Boundary terms in a cluster bound for the Hubbard model on a branched chain with five sites per cell at n = 9/10

Spin-½ electrons move on an infinite one-dimensional lattice with sites A, B, C, D and E in each cell. Each cell's bonds, with the far end's cell offset in brackets, are of three types:
  α: A–C, A–D
  β: B–E
  γ: D–E, E–C(1)
Coordination numbers are 2 for A, C and D, 1 for B, and 3 for E.

  H = −Σ_bonds t T_ij + Σ_sites U d_i,

with T_ij = Σ_σ (c†_iσ c_jσ + h.c.), n_i = n_i↑ + n_i↓ and d_i = n_i↑ n_i↓. Here t = 1 and U = 2. There are n = 9/10 electrons per site, or 9/2 per cell, and e is the ground-state energy per site.

Take the cluster A0 B0 C0 D0 E0 C1, with sites numbered 1 to 6 in that order. Sites are named by position, so B1 is site B of cell 1. Which equalities between the means of equivalent operators raise its lower bound on e most, once the weights of H's own terms are optimized?

Bounds are rounded outwards (lower ones down, upper ones up). Gaps and percentages come from the printed numbers.

Averaging a ground state over the lattice's symmetries keeps its energy and gives equivalent terms equal means. The equivalent sites are C ~ D. So if a cluster operator h has the same total coefficient, for each type of term, as one cell of H − μ Σ n_i, then 5e − 4.5μ = ⟨h⟩, which is at least the lowest level λ of h over all sectors of particle number and Sᶻ. Each bound has its own best μ, and a cluster's means refer to a mixture of the lowest states of h with the right density. The cluster has the bonds α 13 14, β 25, γ 45 56. Equal weights give
  h = −(T_13 + T_14 + T_25 + T_45 + T_56) + 2(d_1 + d_2 + d_5) + (4/3)(d_3 + d_4 + d_6) − μ[(n_1 + n_2 + n_5) + (2/3)(n_3 + n_4 + n_6)],
and e ≥ −0.93080 at μ ≈ 0.59. The largest sector has 400 states. Some of the means that should agree are (uncertified)
  T_13 1.477, T_14 1.149;
  T_45 0.983, T_56 1.219;
  n_3 0.820, n_4 0.784, n_6 0.913.
The optimized weights, at μ = 0.56, round to
  h = −0.72 T_13 − 1.28 T_14 − T_25 − 1.31 T_45 − 0.69 T_56 + 2 d_1 + 2 d_2 + 0.7 d_3 + 3.09 d_4 + 0.21 d_6 + 2 d_5 − 0.56 n_1 − 0.56 n_2 − 0.26 n_3 − 0.8 n_4 − 0.06 n_6 − 0.56 n_5.
With 0, 1, 2, … electrons the lowest levels are about 0.00, −2.74, −4.94, −6.10, −6.98, −7.056, −7.053, −6.80, −6.23, −4.65, −2.69, 0.51, 4.40. The proved minimum gives e ≥ [−7.05619 + 0.56 × 4.5]/5 ≥ −0.90724. A separate certificate, not shown, has less rounded coefficients, and its own minimum over all particle numbers gives −0.90703.

Upper bounds come from trial states. Uncorrelated sites, filled at random so as to minimize just the on-site terms, have energy 0. A Hartree–Fock state in a doubled cell (local spins up to 0.29, a net spin of 0.05 per site, densities that differ by up to 0.12 on equivalent sites) gives e ≤ −0.80912. Matrix-product states of bond dimension 16, 40 and 100 give e ≤ −0.86730, −0.86945 and −0.86971. A gap is the distance from a lower bound to −0.86971, relative to the energy 0.86971 gained over the uncorrelated sites.

If operators F and G are equivalent in the lattice, a multiple of F − G may be added to h, and the best one forces ⟨F⟩ = ⟨G⟩. We write S_i for the spin at i, X_ij = Σ_σ (c†_iσ c_jσ + h.c.) n_i,−σ, S_ij = ½ c†_i σ c_j + h.c. (σ being the Pauli matrices) and R_kij = c†_k↑ c†_k↓ (c_i↓ c_j↑ + c_j↓ c_i↑) + h.c. For the five types of operator whose means disagree most, among simple ones on up to three orbitals, imposing just the most violated relation gives
  T_24 − T_26, with mean 0.108: e ≥ −0.90660;
  n_6 T_24 − n_4 T_26, with mean 0.099: e ≥ −0.90664;
  n_5 T_24 − n_5 T_26, with mean 0.089: e ≥ −0.90673;
  S_2·S_6 − S_2·S_4, with mean 0.068: e ≥ −0.90375;
  X_62 − X_42, with mean 0.065: e ≥ −0.90597.
Each step below makes such trials and keeps the best, reoptimizing all coefficients. An arrow is a translation, and ~ another symmetry.
step | F | G | their sites | ⟨F⟩, ⟨G⟩ before | both after | lower bound | its rise as a share of the starting gap
1 | S_2·S_6 | S_2·S_4 | B0 C1 ~ B0 D0 | 0.108, 0.040 | 0.056 | −0.90375 | 8.8%
2 | X_26 | X_24 | B0 C1 ~ B0 D0 | 0.195, 0.105 | 0.135 | −0.90290 | 2.3%
3 | n_2 n_4 n_5 | n_2 n_5 n_6 | B0 D0 E0 ~ B0 E0 C1 | 0.522, 0.490 | 0.515 | −0.90209 | 2.2%
4 | S_3·S_14 | S_4·S_13 | C0 A0 D0 ~ D0 A0 C0 | −0.103, −0.128 | −0.115 | −0.90134 | 2.0%
5 | X_65 | X_45 | C1 E0 ~ D0 E0 | 0.447, 0.421 | 0.428 | −0.90097 | 1.0%
6 | T_24 | T_26 | B0 D0 ~ B0 C1 | 0.041, 0.008 | 0.031 | −0.90088 | 0.2%
7 | S_1·S_3 | S_1·S_4 | A0 C0 ~ A0 D0 | −0.226, −0.238 | −0.233 | −0.90073 | 0.4%
8 | R_413 | R_314 | D0 A0 C0 ~ C0 A0 D0 | 0.105, 0.083 | 0.095 | −0.90060 | 0.3%
9 | X_14 | X_13 | A0 D0 ~ A0 C0 | 0.584, 0.575 | 0.581 | −0.90041 | 0.5%
10 | S_5·S_24 | S_5·S_26 | E0 B0 D0 ~ E0 B0 C1 | −0.219, −0.228 | −0.222 | −0.90034 | 0.2%
11 | S_5·S_6 | S_4·S_5 | E0 C1 ~ D0 E0 | −0.152, −0.159 | −0.156 | −0.90026 | 0.2%
12 | R_456 | R_645 | D0 E0 C1 ~ C1 D0 E0 | 0.089, 0.080 | 0.085 | −0.90022 | 0.1%
13 | d_5 T_26 | d_5 T_24 | E0 B0 C1 ~ E0 B0 D0 | −0.103, −0.110 | −0.107 | −0.90017 | 0.1%
14 | R_524 | R_526 | E0 B0 D0 ~ E0 B0 C1 | 0.248, 0.241 | 0.245 | −0.90012 | 0.1%
15 | X_46 | X_64 | D0 C1 ~ C1 D0 | 0.144, 0.136 | 0.142 | −0.90007 | 0.1%

At step 2 the largest mismatch, 0.106 between T_26 and T_24, would have gained 0.00018, against 0.00085 for the one kept.

Optimizing the weights of H's terms imposes 6 relations and gives −0.90703. Whole families, with P_ij = c†_i↑ c†_i↓ c_j↓ c_j↑ + h.c. and Y_ij = Σ_σ (c†_iσ c_jσ + h.c.)(n_i,−σ − n_j,−σ)², add to that:
family | more relations | lower bound | share of that gap closed
+ d_k S_i·S_j | 6 | −0.90290 | 11%
+ n_k S_i·S_j | 6 | −0.90302 | 11%
+ S_i·S_j | 3 | −0.90304 | 11%
+ n_i d_j | 8 | −0.90309 | 11%
+ S_k·S_ij | 6 | −0.90320 | 10%
+ X_ij | 8 | −0.90414 | 7.7%
+ n_i n_j | 3 | −0.90427 | 7.4%
+ P_ij | 3 | −0.90466 | 6.4%
+ d_i d_j | 3 | −0.90481 | 5.9%
+ d_k T_ij | 6 | −0.90485 | 5.8%
+ n_k n_i n_j | 1 | −0.90509 | 5.2%
+ n_k T_ij | 6 | −0.90605 | 2.6%
+ R_kij | 6 | −0.90637 | 1.8%
+ T_ij | 1 | −0.90660 | 1.2%
+ Y_ij | 3 | −0.90689 | 0.4%
+ the families on up to two orbitals together | 32 | −0.90018 | 18%
+ the families on up to three orbitals together | 69 | −0.89958 | 20%
The first eight families' largest mismatches at the optimized weights are d_6 S_2·S_5 0.001 against d_4 S_2·S_5 −0.015; n_4 S_2·S_6 0.090 against n_6 S_2·S_4 0.029; S_2·S_6 0.108 against S_2·S_4 0.040; n_5 d_4 0.062 against n_5 d_6 0.047; S_6·S_25 0.024 against S_4·S_25 −0.019; X_62 0.127 against X_42 0.062; n_2 n_4 0.788 against n_2 n_6 0.754; P_24 −0.009 against P_26 −0.040.
The last row took 4 s from a warm start, and the 15 chosen relations reach 93% of its gain over their starting point.

The gap 0.02987 of the best bound splits among the terms of H by the difference of their uncertified means:
term | coefficient per site | mean in the bound | in the best trial state | part of the gap
d_i on A | 0.4 | 0.153 | 0.154 | 0.0004
d_i on B | 0.4 | 0.075 | 0.083 | 0.003
d_i on C and D | 0.8 | 0.118 | 0.117 | −0.001
d_i on E | 0.4 | 0.168 | 0.169 | 0.0004
T_ij on α bonds | −0.4 | 1.281 | 1.246 | 0.014
T_ij on β bonds | −0.2 | 1.057 | 1.224 | −0.033
T_ij on γ bonds | −0.4 | 1.072 | 0.956 | 0.046

Result: −0.89958 ≤ e ≤ −0.86971, a gap of 3.4%. The lower bound comes from adding the families on up to three orbitals together, by a separate certificate that is not shown. The best mean-field energy found, −0.80912, is too high by 0.06059 to 0.09046.